Boundary terms in a cluster bound for the Hubbard model on the diamond chain with flux π at n = 1

Spin-½ electrons move on an infinite one-dimensional lattice with sites A, B and C in each cell. Each cell's bonds, with the far end's cell offset in brackets, are A–B, A–C, B–A(1), with t = 1; C–A(1), with t = −1. Coordination numbers are 4 for A, and 2 for B and C.

  H = −Σ_bonds t T_ij + Σ_sites (U/2) q_i²,

with T_ij = Σ_σ (c†_iσ c_jσ + h.c.) and q_i = n_i − 1. Here U = 10. There is n = 1 electron per site, and e is the ground-state energy per site.

Take the cluster A0 B0 C0 A1 B1 C1, with sites numbered 1 to 6 in that order. Sites are named by position, so B1 is site B of cell 1. Which equalities between the means of equivalent operators raise its lower bound on e most, once the weights of H's own terms are optimized?

Bounds are rounded outwards (lower ones down, upper ones up). Gaps and percentages come from the printed numbers.

Averaging a ground state over the lattice's symmetries keeps its energy and gives equivalent terms equal means. The equivalent sites are B ~ C. Symmetries may change signs of c, so within a type a hopping on a bond of opposite t counts with a minus sign. So if a cluster operator h has the same total coefficient, for each type of term, as one cell of H, then 3e = ⟨h⟩, which is at least the lowest level λ of h over all sectors of particle number and Sᶻ. Particle–hole symmetry makes a chemical potential unnecessary. A cluster's means refer to the lowest state of h, or to a mixture if there are several. The cluster has the bonds 12 13 24 34 45 46. Equal weights give
  h = −(2/3)(T_12 + T_13 + T_24 + T_45 + T_46) + (2/3) T_34 + 2.5(q_1² + q_2² + q_3² + q_4² + q_5² + q_6²),
and e ≥ −0.45062. The largest sector has 400 states. Some of the means that should agree are (uncertified)
  q_1² 0.098, q_4² 0.140;
  q_2² 0.092, q_3² 0.092, q_5² 0.036, q_6² 0.036;
  T_12 0.757, T_13 0.757, T_24 0.640, −T_34 0.640, T_45 0.542, T_46 0.542.
The optimized weights round to
  h = −0.38 T_12 − 0.37 T_13 − 0.99 T_24 + 0.99 T_34 − 1.27(T_45 + T_46)/2 − 0.14 q_1² + 5.14 q_4² + 4.53 q_2² + 4.53 q_3² + 0.94(q_5² + q_6²)/2.
With 0, 1, 2, … electrons the lowest levels are about 15.00, 8.65, 3.74, −0.03, −0.65, −1.070, −1.069, −1.070, −0.65, −0.03, 3.74, 8.65, 15.00. The proved minimum gives e ≥ −1.07001/3 = −0.35667. A separate certificate, not shown, has less rounded coefficients, and its own minimum over all particle numbers gives −0.35638.

Upper bounds come from trial states. Uncorrelated sites, filled at random so as to minimize just the on-site terms, have energy 0. A Hartree–Fock state (local spins up to 0.48, a net spin of 0.17 per site) gives e ≤ −0.26389. Matrix-product states of bond dimension 16 and 40 give e ≤ −0.32264 and −0.32266, the last with Sᶻ = 1/2 per cell. A gap is the distance from a lower bound to −0.32266, relative to the energy 0.32266 gained over the uncorrelated sites.

If operators F and G are equivalent in the lattice, a multiple of F − G may be added to h, and the best one forces ⟨F⟩ = ⟨G⟩. The sign changes can also make a mean vanish. Such operators are left out here, although forcing them to zero may gain more than any of these relations. We write S_i for the spin at i, Y_ij = Σ_σ (c†_iσ c_jσ + h.c.)(n_i,−σ − n_j,−σ)² and S_ij = ½ c†_i σ c_j + h.c. (σ being the Pauli matrices). For the five types of operator whose means disagree most, among simple ones on up to three orbitals, imposing just the most violated relation gives
  S_4·S_6 − S_1·S_2, with mean 0.160: e ≥ −0.35018;
  −S_4·S_23 − S_4·S_56, with mean 0.084: e ≥ −0.35305;
  Y_12 − Y_45, with mean 0.027: e ≥ −0.35361;
  S_5·S_6 − S_2·S_3, with mean 0.022: e ≥ −0.35566;
  q_5² S_4·S_6 − q_2² S_1·S_3, with mean 0.020: e ≥ −0.34683.
Each step below makes such trials and keeps the best, reoptimizing all coefficients. An arrow is a translation, and ~ another symmetry.
step | F | G | their sites | ⟨F⟩, ⟨G⟩ before | both after | lower bound | its rise as a share of the starting gap
1 | q_5² S_4·S_6 | q_2² S_1·S_3 | B1 A1 C1 → B0 A0 C0 | 0.003, −0.017 | −0.011 | −0.34683 | 28%
2 | S_4·S_6 | S_1·S_2 | A1 C1 ~ A0 B0 | −0.260, −0.400 | −0.322 | −0.34283 | 12%
3 | S_4·S_5 | S_1·S_3 | A1 B1 ~ A0 C0 | −0.283, −0.420 | −0.319 | −0.33826 | 14%
4 | S_1·S_23 | S_4·S_56 | A0 B0 C0 → A1 B1 C1 | −0.055, −0.153 | −0.073 | −0.33539 | 8.5%
5 | q_4² S_5·S_6 | q_1² S_2·S_3 | A1 B1 C1 → A0 B0 C0 | 0.012, −0.011 | 0.007 | −0.32956 | 17%
6 | Y_13 | Y_24 | A0 C0 ~ B0 A1 | 0.450, 0.439 | 0.442 | −0.32927 | 0.9%
7 | S_2·S_14 | −S_3·S_14 | B0 A0 A1 ~ C0 A0 A1 | −0.082, −0.101 | −0.093 | −0.32909 | 0.5%
8 | −S_5·S_23 | S_2·S_56 | B1 B0 C0 ~ B0 B1 C1 | 0.002, −0.009 | 0.0003 | −0.32900 | 0.3%
9 | S_2·S_3 | S_5·S_6 | B0 C0 → B1 C1 | 0.220, 0.203 | 0.212 | −0.32884 | 0.5%
10 | S_1·S_6 | S_1·S_5 | A0 C1 ~ A0 B1 | −0.250, −0.313 | −0.285 | −0.32878 | 0.2%
11 | Y_12 | Y_46 | A0 B0 ~ A1 C1 | 0.448, 0.438 | 0.443 | −0.32845 | 1.0%
12 | S_4·S_26 | −S_4·S_35 | A1 B0 C1 ~ A1 C0 B1 | −0.055, −0.067 | −0.064 | −0.32838 | 0.2%

At step 5 the largest mismatch, 0.067 between Y_15 and −Y_16, would have gained 0.00001, against 0.00583 for the one kept.

Optimizing the weights of H's terms imposes 9 relations and gives −0.35638. Whole families, with P_ij = c†_i↑ c†_i↓ c_j↓ c_j↑ + h.c., X_ij = Σ_σ (c†_iσ c_jσ + h.c.)(n_i,−σ − ½) and R_kij = c†_k↑ c†_k↓ (c_i↓ c_j↑ + c_j↓ c_i↑) + h.c., add to that:
family | more relations | lower bound | share of that gap closed
+ q_k² S_i·S_j | 38 | −0.33857 | 53%
+ S_i·S_j | 9 | −0.33956 | 50%
+ P_ij | 9 | −0.34973 | 20%
+ q_i q_j | 9 | −0.35030 | 18%
+ q_i² q_j² | 9 | −0.35062 | 17%
+ S_k·S_ij | 17 | −0.35063 | 17%
+ Y_ij | 6 | −0.35145 | 15%
+ R_kij | 17 | −0.35216 | 13%
+ q_k T_ij | 17 | −0.35306 | 10%
+ q_k² T_ij | 21 | −0.35383 | 7.6%
+ X_ij | 6 | −0.35452 | 5.5%
+ the families on up to two orbitals together | 49 | −0.33382 | 67%
The first eight families' largest mismatches at the optimized weights are q_5² S_4·S_6 0.003 against q_2² S_1·S_3 −0.017; S_4·S_6 −0.260 against S_1·S_2 −0.420; P_23 −0.001 against P_56 −0.014; q_2 q_3 −0.001 against q_5 q_6 −0.014; q_5² q_6² 0.014 against q_2² q_3² 0.004; −S_4·S_23 −0.081 against S_4·S_56 −0.165; Y_12 0.477 against Y_45 0.450; −R_526 0.011 against R_235 0.002.
The family T_ij, with one relation, gains next to nothing alone and has no row.

Result: −0.32838 ≤ e ≤ −0.32266, a gap of 1.8%. The lower bound comes from step 12, by a separate certificate that is not shown. The best mean-field energy found, −0.26389, is too high by 0.05877 to 0.06449.